A particle in a wavy disc with the harmonics 3, 5 and 6

A hard wall follows (ρ cos t, ρ sin t), with ρ = 1 + 0.05 cos 3t + 0.1 cos 5t − 0.02 cos 6t. Bound the lowest eigenvalue λ of the continuum −∇² inside.

Bounds, including those on the sums u and v, are rounded outwards (lower ones down, upper ones up). Percentages come from the printed bounds.

The area is 1.00645π, so Faber–Krahn gives λ ≥ 5.746. In polar coordinates, these two sums solve −∇²ψ = k²ψ exactly, for k = 2.4 and 2.55:

u = J₀(2.4r) − 0.01 J₁(2.4r) cos θ − 0.04 J₂(2.4r) cos 2θ + 0.3 J₃(2.4r) cos 3θ + 0.05 J₄(2.4r) cos 4θ + 7.8 J₅(2.4r) cos 5θ − 8.3 J₆(2.4r) cos 6θ − 14 J₇(2.4r) cos 7θ − 190 J₈(2.4r) cos 8θ
v = J₀(2.55r) + 0.06 J₁(2.55r) cos θ − 0.05 J₂(2.55r) cos 2θ + 0.37 J₃(2.55r) cos 3θ + 0.06 J₄(2.55r) cos 4θ + 5.5 J₅(2.55r) cos 5θ − 4.3 J₆(2.55r) cos 6θ − 11 J₇(2.55r) cos 7θ − 120 J₈(2.55r) cos 8θ

Along the part of the wall that symmetry doesn't repeat, with each term rounded to three decimals and left out if that gives zero:

t | r | u on the wall | v on the wall
0° | 1.130 | −0.148 − 0.004 − 0.019 + 0.077 + 0.005 + 0.218 − 0.055 − 0.019 − 0.044 = 0.011 | −0.217 + 0.023 − 0.024 + 0.106 + 0.007 + 0.199 − 0.039 − 0.022 − 0.044 = −0.011
15° | 1.061 | −0.071 − 0.005 − 0.016 + 0.048 + 0.002 + 0.043 + 0.003 + 0.014 = 0.018 | −0.145 + 0.025 − 0.020 + 0.067 + 0.003 + 0.039 + 0.004 + 0.014 = −0.013
30° | 0.933 | 0.088 − 0.005 − 0.008 − 0.001 − 0.080 + 0.019 + 0.005 + 0.005 = 0.023 | 0.013 + 0.027 − 0.011 − 0.002 − 0.075 + 0.014 + 0.005 + 0.005 = −0.024
45° | 0.894 | 0.141 − 0.004 − 0.032 − 0.002 − 0.054 − 0.003 − 0.007 = 0.039 | 0.067 + 0.023 − 0.046 − 0.003 − 0.050 − 0.003 − 0.007 = −0.019
60° | 0.980 | 0.028 − 0.003 + 0.008 − 0.057 − 0.002 + 0.058 − 0.025 − 0.004 + 0.007 = 0.010 | −0.048 + 0.015 + 0.011 − 0.080 − 0.002 + 0.054 − 0.018 − 0.004 + 0.007 = −0.065
75° | 1.061 | −0.071 − 0.001 + 0.016 − 0.048 + 0.002 + 0.160 + 0.012 + 0.014 = 0.084 | −0.145 + 0.007 + 0.020 − 0.067 + 0.003 + 0.147 + 0.014 + 0.014 = −0.007
90° | 1.020 | −0.022 + 0.018 + 0.003 + 0.031 − 0.020 = 0.010 | −0.097 + 0.023 + 0.005 + 0.023 − 0.020 = −0.066
105° | 0.939 | 0.081 + 0.001 + 0.014 + 0.036 + 0.001 − 0.092 − 0.005 + 0.005 = 0.041 | 0.006 − 0.008 + 0.019 + 0.052 + 0.002 − 0.085 − 0.006 + 0.005 = −0.015
120° | 0.980 | 0.028 + 0.003 + 0.008 + 0.057 − 0.002 − 0.058 − 0.025 + 0.004 + 0.007 = 0.022 | −0.048 − 0.015 + 0.011 + 0.080 − 0.002 − 0.054 − 0.018 + 0.004 + 0.007 = −0.035
135° | 1.106 | −0.122 + 0.003 + 0.052 − 0.004 + 0.140 + 0.011 − 0.037 = 0.043 | −0.193 − 0.017 + 0.072 − 0.007 + 0.129 + 0.013 − 0.037 = −0.040
150° | 1.107 | −0.123 + 0.004 − 0.009 − 0.002 + 0.172 + 0.049 − 0.014 + 0.019 = 0.096 | −0.194 − 0.021 − 0.012 − 0.003 + 0.158 + 0.035 − 0.016 + 0.019 = −0.034
165° | 0.939 | 0.081 + 0.005 − 0.014 − 0.036 + 0.001 − 0.025 − 0.001 + 0.005 = 0.016 | 0.006 − 0.030 − 0.019 − 0.052 + 0.002 − 0.023 − 0.002 + 0.005 = −0.113
180° | 0.830 | 0.229 + 0.006 − 0.014 − 0.038 + 0.002 − 0.054 − 0.010 + 0.002 − 0.004 = 0.119 | 0.157 − 0.034 − 0.019 − 0.055 + 0.002 − 0.050 − 0.007 + 0.003 − 0.004 = −0.007

A fine grid with a bound on the second derivative proves u ≥ 0.0058 and v ≤ −0.0049 on the whole wall. As v(0) = 1, a nodal domain of v lies inside, so λ ≤ 2.55² = 6.5025. If u were negative somewhere inside, that nodal domain would have the level 2.4², and so by Faber–Krahn an area of at least 1.004π. For r ≤ 0.1, |Jₘ(x)| ≤ (x/2)ᵐ/m! gives u ≥ J₀(0.24) − 0.002 > 0. The remaining area 0.99645π is too small. So u is positive, and by Barta λ ≥ 2.4² = 5.76. Linear programs for the coefficients, which must leave a margin for the gaps in the grid, give:

highest order | lower | upper | gap/upper | time
0 | 4.50 | 8.40 | 46% | 0.2 s
1 | 4.51 | 7.74 | 42% | 0.3 s
2 | 4.73 | 7.34 | 36% | 0.4 s
4 | 4.79 | 7.19 | 33% | 0.5 s
7 | 5.78 | 6.47 | 11% | 0.7 s
11 | 5.97 | 6.28 | 4.9% | 1.2 s
17 | 6.05 | 6.20 | 2.4% | 1.5 s

The best lower bound, 6.05, beats Faber–Krahn by 5.3%.